³⁰Si in the d5/2–s1/2–d3/2 shell model with a surface delta force

³⁰Si is modelled as six protons and eight neutrons outside an inert ¹⁶O core, in the finite basis of the orbits 0d5/2, 1s1/2 and 0d3/2 at ε = 0, 0.9 and 5.1 MeV. They interact only through the surface delta force −4πA δ(Ω₁₂), with all radial integrals set to 1 and A = 0.5 MeV for pairs of isospin 0 and 0.7 MeV for isospin 1. Bound the ground-state energy E, the lowest of 51,630 levels.

After allowing for any numerical error, bounds are rounded outwards (lower ones down, upper ones up). Gaps come from the printed numbers, and each set of other percentages is rounded to sum to 100%, counting any unlisted rest.

Diagonal elements of the interaction V, in MeV:
d5/2–d5/2, J = 0…5: −2.10, −0.81, −0.48, −0.46, −0.20, −0.71
d5/2–s1/2, J = 2, 3: −0.40, −1.00 (T = 0) and −0.84, 0 (T = 1)
d5/2–d3/2, J = 1…4: −1.80, −0.71, −0.37, −0.71 (T = 0) and 0, −0.24, 0, −0.80 (T = 1)
s1/2–s1/2, J = 0, 1: −0.70, −0.50
s1/2–d3/2, J = 1, 2: −1.00, −0.60 (T = 0) and 0, −0.56 (T = 1)
d3/2–d3/2, J = 0…3: −1.40, −0.60, −0.28, −0.60
Between J = 0 pairs in d5/2, s1/2, d3/2, V ≈ [−2.10, −1.21, −1.71; −1.21, −0.70, −0.99; −1.71, −0.99, −1.40].

Average over all determinants of protons (d5/2)⁶, neutrons (d5/2)⁶ (s1/2)². Pair counts times means of the unrounded V, isospin 0 then 1, are 21·(−0.642857) + 45·(−0.420000) for d5/2–d5/2, 6·(−0.750000) + 18·(−0.350000) for d5/2–s1/2 and 1·(−0.700000) for s1/2–s1/2. With Σε = 1.8, this centroid gives E ≤ −42.09.

H is the sum over 91 pairs of V + (ε₁ + ε₂)/13, whose lowest eigenvalues, with their (J, T), are at least −3.944 (0, 1), −2.731 (1, 0), −2.165 (2, 1) and −1.619 (3, 0). So E ≥ 91·(−3.944) ≥ −358.91. By Yang's bound one pair state holds at most 14·12/(2·24) = 7/2 pairs, so filling the multiplets gives E ≥ (21/2)·(−3.944) + (21/2)·(−2.731) + (105/2)·(−2.165) + (35/2)·(−1.619) ≥ −212.09.

Minimizing ⟨H⟩ over two-body density matrices that obey necessary conditions gives a lower bound. Coupled to good angular momentum, the matrix has 63 entries, with ⟨T²⟩ ≥ 2. D, Q and G require ⟨O†O⟩ ≥ 0 for O = aa, a†a† and a†a, and T1 and T2 require ⟨O†O + OO†⟩ ≥ 0 for a†a†a† and a†a†a, in blocks labelled by the rank and isospin of O. Where a row's optimum clearly violates a block not yet imposed, one is named. The last row gives up isospin averaging, to fix exactly Z = 6 valence protons.
conditions | blocks, largest size | E ≥ | gap | violated eigenvalue | time
D | 10, 5 | −358.90 | 7921% | G(1, 0): −7.9 | 20 ms
DQ | 20, 5 | −187.10 | 3571% | G(1, 0): −4.0 | 30 ms
DG | 22, 8 | −50.04 | 101% | Q(3, 0): −0.14 | 50 ms
DQG | 32, 8 | −49.41 | 85% | T2(3/2, 1/2): −0.13 | 60 ms
+T1 | 45, 22 | −48.92 | 73% | T2(3/2, 1/2): −0.092 | 0.1 s
+T2 | 60, 66 | −47.44 | 35% | – | 0.9 s
+sharp Z | 64, 130 | −46.49 | 11% | – | 12 s
From above, Hartree–Fock (0.1 s) gives −42.51 and diagonalization (51,630 states, 4 s) gives −46.04. So −46.49 ≤ E ≤ −46.04 MeV, with the lower bound from the +sharp Z row, whose own certificate isn't printed. Gaps to that upper bound are shares of 3.95 MeV, the trial state's gain below the centroid.

In the trial state, the DQG certificate's squares make up its gap of 3.37 MeV (G 90%, Q 8%, D 2%). Of its 12 G blocks, these matter most. Listed, from unrounded values, are the lowest eigenvalue at the DQ optimum, the MeV lost if the block is dropped, its squares' value in the trial state, and the main transitions in its leading square.
block | eigenvalue | loss | value | transitions
(1, 0) | −4.00 | 9.8 | 0.18 | 46% d3/2→d5/2, 19% d5/2→d5/2, 17% d3/2→d3/2
(1, 1) | −1.00 | 2.1 | 0.72 | 54% d3/2→d5/2, 22% d5/2→d5/2, 10% s1/2→s1/2
(3, 0) | −4.00 | 2.1 | 0.39 | 29% s1/2→d5/2, 24% d5/2→d5/2, 22% d5/2→s1/2
(2, 0) | −3.58 | 2.0 | 0.39 | 38% d3/2→d5/2, 33% d3/2→s1/2, 9% s1/2→d3/2
(2, 1) | −0.89 | 1.7 | 0.77 | 29% s1/2→d5/2, 27% d3/2→s1/2, 21% d3/2→d5/2
(4, 0) | −3.42 | 0.49 | 0.22 | 86% d3/2→d5/2, 14% d5/2→d3/2
(3, 1) | −1.00 | 0.057 | 0.36 | 26% d5/2→d5/2, 25% s1/2→d5/2, 21% d3/2→d5/2

The orbits' occupations (uncertified), and the number of pairs in the fullest J = 0 isotriplet, with I the total spin:
optimum | d5/2 | s1/2 | d3/2 | pairs | ⟨I²⟩
DQ | 7.61 | 2.39 | 4.00 | 45.45 | −437.3
DQG | 9.67 | 2.88 | 1.45 | 3.69 | 0.0
+T1 | 9.50 | 2.89 | 1.61 | 3.79 | 0.1
+T2 | 10.11 | 2.88 | 1.01 | 3.22 | 1.5
Hartree–Fock | 11.01 | 2.83 | 0.16 | 2.60 | 5.7
diagonalization | 10.51 | 2.82 | 0.67 | 3.22 | 0

With ⟨H⟩ ≤ −46.04 added, the last rung proves that the lowest state has, on average, 9.50 to 11.12 nucleons in d5/2, 2.15 to 3.46 in s1/2 and 0.36 to 1.58 in d3/2. So d5/2 holds at least 0.88 fewer than the 12 of simple filling.